Testing 16 moments of four fermion modes

The c are fermion operators, and n = c†c. Does any state have these means?
  (a) ⟨n₁⟩ = 0.85, ⟨n₂⟩ = 0.45, ⟨n₃⟩ = 0.3, ⟨n₄⟩ = 0.1, ⟨n₁n₂⟩ = 0.45, ⟨n₁n₄⟩ = 0.05, ⟨n₂n₃⟩ = 0.2, ⟨n₃n₄⟩ = 0.05, ⟨c†₁c₃⟩ = 0.05, ⟨c†₂c₄⟩ = 0.15, ⟨n₁c†₂c₄⟩ = 0.15, ⟨n₂c†₁c₃⟩ = −0.1, ⟨n₃c†₂c₄⟩ = 0, ⟨n₄c†₁c₃⟩ = 0.05, ⟨c†₁c†₂c₄c₃⟩ = 0.15, ⟨c†₁c†₄c₃c₂⟩ = −0.2
  (b) ⟨n₁⟩ = 0.4, ⟨n₂⟩ = 0.5, ⟨n₃⟩ = 0.5, ⟨n₄⟩ = 0.6, ⟨n₁n₂⟩ = 0, ⟨n₁n₄⟩ = 0.4, ⟨n₂n₃⟩ = 0.4, ⟨n₃n₄⟩ = 0.3, ⟨c†₁c₃⟩ = −0.2, ⟨c†₂c₄⟩ = 0.2, ⟨n₁c†₂c₄⟩ = 0, ⟨n₂c†₁c₃⟩ = 0, ⟨n₃c†₂c₄⟩ = 0.4, ⟨n₄c†₁c₃⟩ = −0.2, ⟨c†₁c†₂c₄c₃⟩ = 0, ⟨c†₁c†₄c₃c₂⟩ = 0.4
  (c) ⟨n₁⟩ = 0.2, ⟨n₂⟩ = 0.32, ⟨n₃⟩ = 0.64, ⟨n₄⟩ = 0.64, ⟨n₁n₂⟩ = 0.16, ⟨n₁n₄⟩ = 0.14, ⟨n₂n₃⟩ = 0, ⟨n₃n₄⟩ = 0.64, ⟨c†₁c₃⟩ = 0.16, ⟨c†₂c₄⟩ = 0.08, ⟨n₁c†₂c₄⟩ = 0.08, ⟨n₂c†₁c₃⟩ = 0, ⟨n₃c†₂c₄⟩ = 0, ⟨n₄c†₁c₃⟩ = 0.16, ⟨c†₁c†₂c₄c₃⟩ = 0.32, ⟨c†₁c†₄c₃c₂⟩ = −0.1
  (d) ⟨n₁⟩ = 0.8, ⟨n₂⟩ = 0.1, ⟨n₃⟩ = 0.6, ⟨n₄⟩ = 0.5, ⟨n₁n₂⟩ = 0, ⟨n₁n₄⟩ = 0.4, ⟨n₂n₃⟩ = 0.1, ⟨n₃n₄⟩ = 0.2, ⟨c†₁c₃⟩ = 0.2, ⟨c†₂c₄⟩ = −0.1, ⟨n₁c†₂c₄⟩ = 0, ⟨n₂c†₁c₃⟩ = 0.2, ⟨n₃c†₂c₄⟩ = −0.1, ⟨n₄c†₁c₃⟩ = 0.2, ⟨c†₁c†₂c₄c₃⟩ = 0, ⟨c†₁c†₄c₃c₂⟩ = 0.2

(a) For A = x₁·c†₁c†₂ + x₂·c†₁c†₄ + x₃·c†₂c†₃ + x₄·c†₃c†₄ with real x, every state has ⟨A†A⟩ = xᵀMx ≥ 0 (the Q condition). Here Mᵢⱼ is the real part of ⟨Oᵢ†Oⱼ⟩, for the operators O in A. The given means are real, so the adjoint of each operator has the same mean:
  M₁₁ = 1 − ⟨n₁⟩ − ⟨n₂⟩ + ⟨n₁n₂⟩; M₁₂ = −⟨c†₂c₄⟩ + ⟨n₁c†₂c₄⟩; M₁₃ = ⟨c†₁c₃⟩ − ⟨n₂c†₁c₃⟩; M₁₄ = ⟨c†₁c†₂c₄c₃⟩
  M₂₂ = 1 − ⟨n₁⟩ − ⟨n₄⟩ + ⟨n₁n₄⟩; M₂₃ = ⟨c†₁c†₄c₃c₂⟩; M₂₄ = −⟨c†₁c₃⟩ + ⟨n₄c†₁c₃⟩
  M₃₃ = 1 − ⟨n₂⟩ − ⟨n₃⟩ + ⟨n₂n₃⟩; M₃₄ = ⟨c†₂c₄⟩ − ⟨n₃c†₂c₄⟩
  M₄₄ = 1 − ⟨n₃⟩ − ⟨n₄⟩ + ⟨n₃n₄⟩
With the given numbers, M = [[0.15, 0, 0.15, 0.15], [0, 0.1, −0.2, 0], [0.15, −0.2, 0.45, 0.15], [0.15, 0, 0.15, 0.65]]. No principal 2 × 2 minor is negative. Completing squares,
  20xᵀMx = 2(x₂ − 2x₃)² + 3(x₁ + x₃ + x₄)² + 10x₄² − 2x₃².

The squared forms are independent, so a negative coefficient makes xᵀMx negative for some x, and no state has these means. For example, A = c†₁c†₂ − 2c†₁c†₄ − c†₂c†₃ demands 6 − 5⟨n₁⟩ − 2⟨n₂⟩ − ⟨n₃⟩ − 4⟨n₄⟩ − 2⟨c†₁c₃⟩ + 4⟨c†₂c₄⟩ + ⟨n₁n₂⟩ + 4⟨n₁n₄⟩ + ⟨n₂n₃⟩ − 4⟨n₁c†₂c₄⟩ + 2⟨n₂c†₁c₃⟩ + 4⟨c†₁c†₄c₃c₂⟩ ≥ 0, but 6 − 5·0.85 − 2·0.45 − 0.3 − 4·0.1 − 2·0.05 + 4·0.15 + 0.45 + 4·0.05 + 0.2 − 4·0.15 + 2·(−0.1) + 4·(−0.2) = −0.1.

(b) With the given numbers, M = [[0.1, −0.2, −0.2, 0], [−0.2, 0.4, 0.4, 0], [−0.2, 0.4, 0.4, −0.2], [0, 0, −0.2, 0.2]]. Completing squares,
  10xᵀMx = 2(−x₃ + x₄)² + (x₁ − 2x₂ − 2x₃)² − 2x₃².

No state has these means: A = c†₁c†₄ − c†₂c†₃ − c†₃c†₄ demands 3 − ⟨n₁⟩ − ⟨n₂⟩ − 2⟨n₃⟩ − 2⟨n₄⟩ + 2⟨c†₁c₃⟩ + 2⟨c†₂c₄⟩ + ⟨n₁n₄⟩ + ⟨n₂n₃⟩ + ⟨n₃n₄⟩ − 2⟨n₃c†₂c₄⟩ − 2⟨n₄c†₁c₃⟩ − 2⟨c†₁c†₄c₃c₂⟩ ≥ 0, but 3 − 0.4 − 0.5 − 2·0.5 − 2·0.6 + 2·(−0.2) + 2·0.2 + 0.4 + 0.4 + 0.3 − 2·0.4 − 2·(−0.2) − 2·0.4 = −0.2.

(c) With the given numbers, M = [[0.64, 0, 0.16, 0.32], [0, 0.3, −0.1, 0], [0.16, −0.1, 0.04, 0.08], [0.32, 0, 0.08, 0.36]]. Completing squares,
  50xᵀMx = (5/3)(3x₂ − x₃)² + (1/3)(24x₁ + x₃ + 12x₄)² − 40(2x₁ + x₄)² + 10x₄².

No state has these means: A = c†₁c†₂ − c†₁c†₄ − 3c†₂c†₃ demands 11 − 2⟨n₁⟩ − 10⟨n₂⟩ − 9⟨n₃⟩ − ⟨n₄⟩ − 6⟨c†₁c₃⟩ + 2⟨c†₂c₄⟩ + ⟨n₁n₂⟩ + ⟨n₁n₄⟩ + 9⟨n₂n₃⟩ − 2⟨n₁c†₂c₄⟩ + 6⟨n₂c†₁c₃⟩ + 6⟨c†₁c†₄c₃c₂⟩ ≥ 0, but 11 − 2·0.2 − 10·0.32 − 9·0.64 − 0.64 − 6·0.16 + 2·0.08 + 0.16 + 0.14 − 2·0.08 + 6·(−0.1) = −0.26.

(d) With the given numbers, M = [[0.1, 0.1, 0, 0], [0.1, 0.1, 0.2, 0], [0, 0.2, 0.4, 0], [0, 0, 0, 0.1]]. Completing squares,
  10xᵀMx = x₄² + (x₁ + x₂)² + (x₂ + 2x₃)² − x₂².

No state has these means: A = c†₁c†₂ − 2c†₁c†₄ + c†₂c†₃ demands 6 − 5⟨n₁⟩ − 2⟨n₂⟩ − ⟨n₃⟩ − 4⟨n₄⟩ + 2⟨c†₁c₃⟩ + 4⟨c†₂c₄⟩ + ⟨n₁n₂⟩ + 4⟨n₁n₄⟩ + ⟨n₂n₃⟩ − 4⟨n₁c†₂c₄⟩ − 2⟨n₂c†₁c₃⟩ − 4⟨c†₁c†₄c₃c₂⟩ ≥ 0, but 6 − 5·0.8 − 2·0.1 − 0.6 − 4·0.5 + 2·0.2 + 4·(−0.1) + 4·0.4 + 0.1 − 2·0.2 − 4·0.2 = −0.3.